A particle in a polyomino of 21 squares

· · · · A · · ·
· B · · C · · ·
· D E F G · · ·
H I J K L M N O
· · P Q R S · ·
· · T U · · · ·

A to U are unit squares. Bound the lowest eigenvalue λ of the continuum −∇² in the lettered region, with ψ = 0 on its walls. Which shared edges matter most to the lower bound?

Bounds are rounded outwards (lower ones down, upper ones up). Gaps and losses come from the printed bounds.

Enlarging the region lowers λ, so the enclosing 8×6 box gives λ ≥ π²(1/64 + 1/36) ≥ 0.4283. Rounding it into a disc of the same area 21 also lowers it (Faber–Krahn), so λ ≥ 2.4048²π/21 ≥ 0.8651. Along a wall-to-wall chord of length ℓ, the kinetic energy is at least π²/ℓ² per unit probability. Summed over the axis-parallel chords through a point, 1/ℓ² is 1/64 + 1/25 = 89/1600 in L; 1/64 + 1/16 = 5/64 in J and K; 1/25 + 1/16 = 41/400 in G and R; 1/16 + 1/16 = 1/8 in E, F, P and Q; 1/64 + 1/9 = 73/576 in I; 1/16 + 1/9 = 25/144 in D; and no less in A, B, C, H, M, N, O, S, T and U. So λ ≥ 89π²/1600 ≥ 0.5489.

The inscribed 3×3 rectangle EFGJKLPQR gives λ ≤ 2π²/9 ≤ 2.194. A better trial state mixes the normalized ground states of four rectangles, each extended by zero: u₁ on EFGJKLPQR (3×3, level 2.194), u₂ on DEFGIJKL (4×2, level 3.085), u₃ on EFJKPQTU (2×4, level 3.085) and u₄ on JKLMPQRS (4×2, level 3.085). Where they overlap, (∫uᵢuⱼ, ∫∇uᵢ·∇uⱼ) is (0.722, 1.24) for u₁u₂, u₁u₃ and u₁u₄; (0.509, 0.629) for u₂u₃ and u₃u₄; (0.240, −0.533) for u₂u₄. These are rounded to the safe side, and ψ = 7u₁ + 10u₂ + 6u₃ + 10u₄ has ∫ψ² ≥ 717.968 and ∫|∇ψ|² ≤ 1331.286, so λ ≤ 1.855.

Hersch's method gives each shared edge its own number p, and adds p∫ψ² over that edge to the energy on one side and −p∫ψ² on the other, which changes nothing in total. Each square then separates into intervals with these Robin coefficients at their ends (∞ at walls), and λ is at least the lowest square's level. The table gives each interval's two coefficients and its ground state, with rounded constants and coordinates measured within the square, and adds up the exact levels, each rounded down.

square | x ends: ground state | y ends: ground state | level ≥
A | (∞, ∞): sin(πx) | (−2.91, ∞): sinh(2.89(1−y)) | 9.869 − 8.365 = 1.504
B | (∞, ∞): sin(πx) | (−2.91, ∞): sinh(2.89(1−y)) | 9.869 − 8.365 = 1.504
C | (∞, ∞): sin(πx) | (−2.89, 2.91): sinh(2.89(1−y) + 2.8) | 9.869 − 8.352 = 1.517
D | (∞, −0.6): sin(1.05x) | (−0.57, 2.91): sin(0.615(1−y) + 0.21) | 1.108 + 0.378 = 1.486
E | (0.6, −0.25): cos(0.423x − 0.96) | (−0.52, ∞): sin(1.14(1−y)) | 0.178 + 1.309 = 1.487
F | (0.25, 0.2): cos(0.658x − 0.36) | (−0.62, ∞): sin(1.03(1−y)) | 0.433 + 1.057 = 1.490
G | (−0.2, ∞): sin(1.43(1−x)) | (−0.97, 2.89): sinh(0.739(1−y) + 0.26) | 2.050 − 0.546 = 1.504
H | (∞, −2.91): sinh(2.89x) | (∞, ∞): sin(πy) | −8.365 + 9.869 = 1.504
I | (2.91, −1.47): sinh(1.41x + 0.53) | (∞, 0.57): sin(1.87y) | −1.990 + 3.486 = 1.496
J | (1.47, −0.33): sin(0.686x + 0.44) | (0.6, 0.52): cos(1.01y − 0.54) | 0.470 + 1.021 = 1.491
K | (0.33, 0.37): cos(0.813x − 0.39) | (0.29, 0.62): cos(0.908y − 0.31) | 0.660 + 0.824 = 1.484
L | (−0.37, 1.47): sin(0.636(1−x) + 0.41) | (0.31, 0.97): cos(1.04y − 0.29) | 0.403 + 1.081 = 1.484
M | (−1.47, 2.89): sinh(1.41(1−x) + 0.53) | (0.57, ∞): sin(1.87(1−y)) | −1.992 + 3.486 = 1.494
N | (−2.89, 2.91): sinh(2.89(1−x) + 2.8) | (∞, ∞): sin(πy) | −8.352 + 9.869 = 1.517
O | (−2.91, ∞): sinh(2.89(1−x)) | (∞, ∞): sin(πy) | −8.365 + 9.869 = 1.504
P | (∞, −0.36): sin(1.30x) | (0.93, −0.6): sinh(0.454y + 0.53) | 1.692 − 0.206 = 1.486
Q | (0.36, 0.65): cos(0.957x − 0.36) | (1.57, −0.29): sin(0.756y + 0.45) | 0.915 + 0.571 = 1.486
R | (−0.65, 0.89): sinh(0.560(1−x) + 0.74) | (∞, −0.31): sin(1.34y) | −0.314 + 1.806 = 1.492
S | (−0.89, ∞): sin(0.568(1−x)) | (∞, −0.57): sin(1.09y) | 0.322 + 1.184 = 1.506
T | (∞, −0.53): sin(1.13x) | (∞, −0.93): sin(0.455y) | 1.284 + 0.207 = 1.491
U | (0.53, ∞): sin(1.85(1−x)) | (∞, −1.57): sinh(1.38y) | 3.421 − 1.918 = 1.503

Hence λ ≥ 1.484, set by K and L. Subdividing tightens this. Each row below uses the optimal p on its grid for the lower bound, and Rayleigh–Ritz with piecewise biquadratic functions for the upper one. Graded parts grow as 1:3:5:… from both ends.

parts per side | numbers p | functions | lower | upper | gap/upper | time
1 | 27 | 55 | 1.488 | 1.613 | 7.7% | 8 ms
2 equal | 138 | 277 | 1.532 | 1.599 | 4.2% | 20 ms
4 equal | 612 | 1225 | 1.561 | 1.593 | 2.0% | 50 ms
8 equal | 2568 | 5137 | 1.577 | 1.591 | 0.88% | 0.2 s
8 graded | 2568 | 5137 | 1.5825 | 1.5896 | 0.45% | 0.2 s
16 graded | 10512 | 21025 | 1.5873 | 1.5894 | 0.13% | 1.2 s

The certificate's 1.484 closes 85% of the gap between Faber–Krahn's 0.8651 and the upper bound 1.5894.

The undivided squares give 1.488 with optimal p. Here one edge at a time is held at p = 0, a plain Neumann cut, and the others are re-optimized.

edge | size of its best p | λ ≥ | loss
Q–U | 1.58 | 1.339 | 0.149
I–J | 1.47 | 1.360 | 0.128
L–M | 1.48 | 1.369 | 0.119
F–K | 0.62 | 1.392 | 0.096
G–L | 0.97 | 1.393 | 0.095
Q–R | 0.66 | 1.422 | 0.066
J–P | 0.59 | 1.434 | 0.054
K–L | 0.37 | 1.442 | 0.046
E–J | 0.52 | 1.445 | 0.043
J–K | 0.33 | 1.449 | 0.039
K–Q | 0.30 | 1.454 | 0.034
C–G | 2.90 | 1.456 | 0.032
P–Q | 0.37 | 1.462 | 0.026
P–T | 0.93 | 1.465 | 0.023

No other edge costs more than the last row. The largest p, 2.91 at A–C (tied with three others), isn't the most needed: its two squares hold <0.1% of the best trial state, and those of Q–U hold 16%.